Error bounds on the valence population of O in ozonide

Ozonide, O₃⁻, lies in the yz plane, with z pointing from O along the bisector of its two equal bonds. It has O–O′ = 1.35 Å and ∠O′OO′ = 116°. Ĥ is the Coulomb Hamiltonian of 19 electrons (6 more are frozen) in 12 orbitals: 3a₁² 2b₂² 4a₁² 5a₁² 3b₂² 1b₁² 4b₂² 1a₂² 6a₁² 2b₁¹ of Hartree–Fock (ROHF) in aug-cc-pVDZ, and the 2 virtual combinations closest to the STO-3G space. Its rounded integrals define a finite-basis problem, not the continuum one. Energies are in mEh, with totals counted from E(ROHF) = −224.388 Eh. The spin-averaged Fock levels are 3a₁ −1330 (59% on O), 2b₂ −1049 (81% on O′), 4a₁ −785 (64% on O′), 5a₁ −452 (54% on O), 3b₂ −431 (64% on O′), 1b₁ −409 (59% on O′), 4b₂ −214 (99% on O′), 1a₂ −212 (100% on O′), 6a₁ −211 (83% on O′), 2b₁ 52 (61% on O), 7a₁ 643 (66% on O′) and 5b₂ 737 (56% on O′). Percentages are uncertified weights of orbitals on sets of like atoms and, below, of vectors in excitations i → a of the ROHF determinant (only the largest are listed).

ψ is the lowest of 2106 ²B₁ states (in C₂v), and A is the valence population of O, the number of electrons in its atomic orbitals. Operators are projected on these states. Atomic orbitals are the valence STO-3G functions, projected on the active orbitals and Löwdin-orthogonalized. Enclose ⟨A⟩ in ψ from the means E, a and standard deviations σ, Δ of Ĥ, A in trial states φ: configuration interaction truncated by excitation rank. A sharp floor under the second level may be used. Bounds are rounded outwards. Widths are taken from the printed bounds; other table entries, intermediate steps and diagnostics use unrounded values.

As an exception, ratios quoted in the text come from the printed numbers. Bounds on sin θ are rounded up, and the worst-case cos θ down.

The one-electron matrix of A has the rounded eigenvalues 0 (×8), 1 (×4). Filling the unrounded ones from either end with 10 up spins and 9 down spins gives A₋ = 3 ≤ A ≤ A₊ = 8. Shell by shell, ROHF gives 2×0.5926 (3a₁) + 2×0.1855 (2b₂) + 2×0.3601 (4a₁) + 2×0.5411 (5a₁) + 2×0.3621 (3b₂) + 2×0.4015 (1b₁) + 2×0.0101 (4b₂) + 2×0.1702 (6a₁) + 0.5985 (2b₁) ≈ 5.845. The determinant's Δ² = 2×0.400² (3b₂ → 5b₂) + 0.490² (1b₁ → 2b₁) + 2×0.328² (3a₁ → 7a₁) + 2×0.307² (5a₁ → 7a₁) + 2×0.286² (2b₂ → 5b₂) + 2×0.135² (6a₁ → 7a₁) + … ≈ 1.09², and its σ² = 477² is 10% 3b₂ 1b₁ → 2b₁ 5b₂, 10% 5a₁ 3b₂ → 7a₁ 5b₂ and 8.2% 3b₂² → 5b₂². The second ²B₁ level (68% 1b₁ → 2b₁), rounded down, is β = 135. A verified Cholesky factorization of Ĥ − β plus a rank-one term proves that only ψ lies below it (this step needs the whole matrix, and is not timed below).

Write ψ = φ cos θ + χ sin θ, with χ ⊥ φ. Any admixture of levels above β adds to the spread of φ's energy, so (Temple, Eckart) tan θ ≤ σ/(β − E), which for CISD is 149.2/(135 + 127.9): at worst, sin θ = 0.494 and cos θ = 0.8694. If B ⪰ 0 has mean b in φ, Cauchy–Schwarz gives ⟨B⟩ ≥ ⟨ψ|B|φ⟩²/b ≥ (b cos θ − Δ sin θ)²/b for a positive bracket (Weinhold). Here a = 5.865 and Δ = 0.8903. For B = A − 3 the bracket is 2.865×0.8694 − 0.8903×0.494 = 2.051, so ⟨A⟩ ≥ 3 + 2.051²/2.865 ≈ 4.46. For B = 8 − A the bracket is 2.135×0.8694 − 0.8903×0.494 = 1.416, so ⟨A⟩ ≤ 8 − 1.416²/2.135 ≈ 7.1.

The same steps for each trial state, with the milliseconds taken to find it, give:
φ | dimension | ms | E | σ | a | Δ | sin θ ≤ | lower | upper
ROHF | 1 | <0.1 | 0.0 | 477 | 5.845 | 1.09 | 0.963 | A₋ | A₊
CIS | 16 | 0.2 | −2.1 | 473 | 5.840 | 1.09 | 0.961 | A₋ | A₊
CISD | 167 | 2 | −127.9 | 149 | 5.865 | 0.890 | 0.494 | 4.46 | 7.06
CISDT | 738 | 42 | −132.2 | 117 | 5.879 | 0.881 | 0.403 | 4.80 | 6.82
CISDTQ | 1651 | 500 | −136.6 | 18.5 | 5.877 | 0.865 | 0.0680 | 5.74 | 6.01

Every interval contains the ROHF value, 5.845, so the direction of the correlation shift is not decided. The width at CISDTQ is 8.4 times 0.0321, the distance from ROHF's 5.8450 to the uncertified true 5.8771.

Diagonalization (uncertified) gives E₀ = −136.69 and ⟨A⟩ = 5.8771, and locates the slack. For some of the trial states, the table compares the bound on sin θ that an exact E₀ would allow with the true value, and then shows what the error χ is made of and how much it changes ⟨A⟩:
φ | E − E₀ | Eckart's √((E − E₀)/(β − E₀)) | true sin θ | χ | unsigned cosine of χ and (A − a)φ | linear term, sin 2θ ⟨χ, Aφ⟩ | ⟨A⟩ − a
CISD | 8.8 | 0.19 | 0.078 | 43% triples | 0.088 | 0.012 | 0.012
CISDT | 4.5 | 0.13 | 0.042 | 87% quadruples | 0.017 | −0.0012 | −0.0014
CISDTQ | 0.090 | 0.019 | 0.0051 | 95% 5-fold excitations | 0.063 | 0.00055 | 0.00055

At CISDT, the bound on sin θ is 9.6 times the truth: it allows for an error only 272 above E₀, while the root-mean-square excitation is 2810. For CISDT, (A − a)φ is 86% singles and χ mainly quadruples, and taking the two as parallel overstates the linear term 59-fold.

With CISDTQ's sin θ ≤ 0.0680, other observables are bounded too:
observable | range | ROHF | a | Δ | lower | upper
electron repulsion, Σ1/r_ij over pairs of the 19 active electrons (in Eh) | [71.7, 84.3] | 73.19 | 73.15 | 1.15 | 72.99 | 73.36
local spin of O′, S² of the electrons in its valence atomic orbitals, averaged over the 2 such atoms | [0, 2.88] | 0.53 | 0.70 | 0.447 | 0.63 | 0.77

Varying ∠O′OO′, with new orbitals, CISDTQ gives:
∠O′OO′ | β − E | σ | sin θ ≤ | range | a | Δ | lower | upper
90° | 259 | 18.4 | 0.0710 | [3, 8] | 5.89 | 0.858 | 5.75 | 6.03
116° | 272 | 18.5 | 0.0680 | [3, 8] | 5.88 | 0.865 | 5.74 | 6.01
120° | 269 | 18.7 | 0.0694 | [3, 8] | 5.88 | 0.864 | 5.74 | 6.01
140° | 221 | 19.3 | 0.0873 | [3, 8] | 5.91 | 0.860 | 5.74 | 6.08
160° | 135 | 17.9 | 0.132 | [3, 8] | 5.98 | 0.852 | 5.70 | 6.24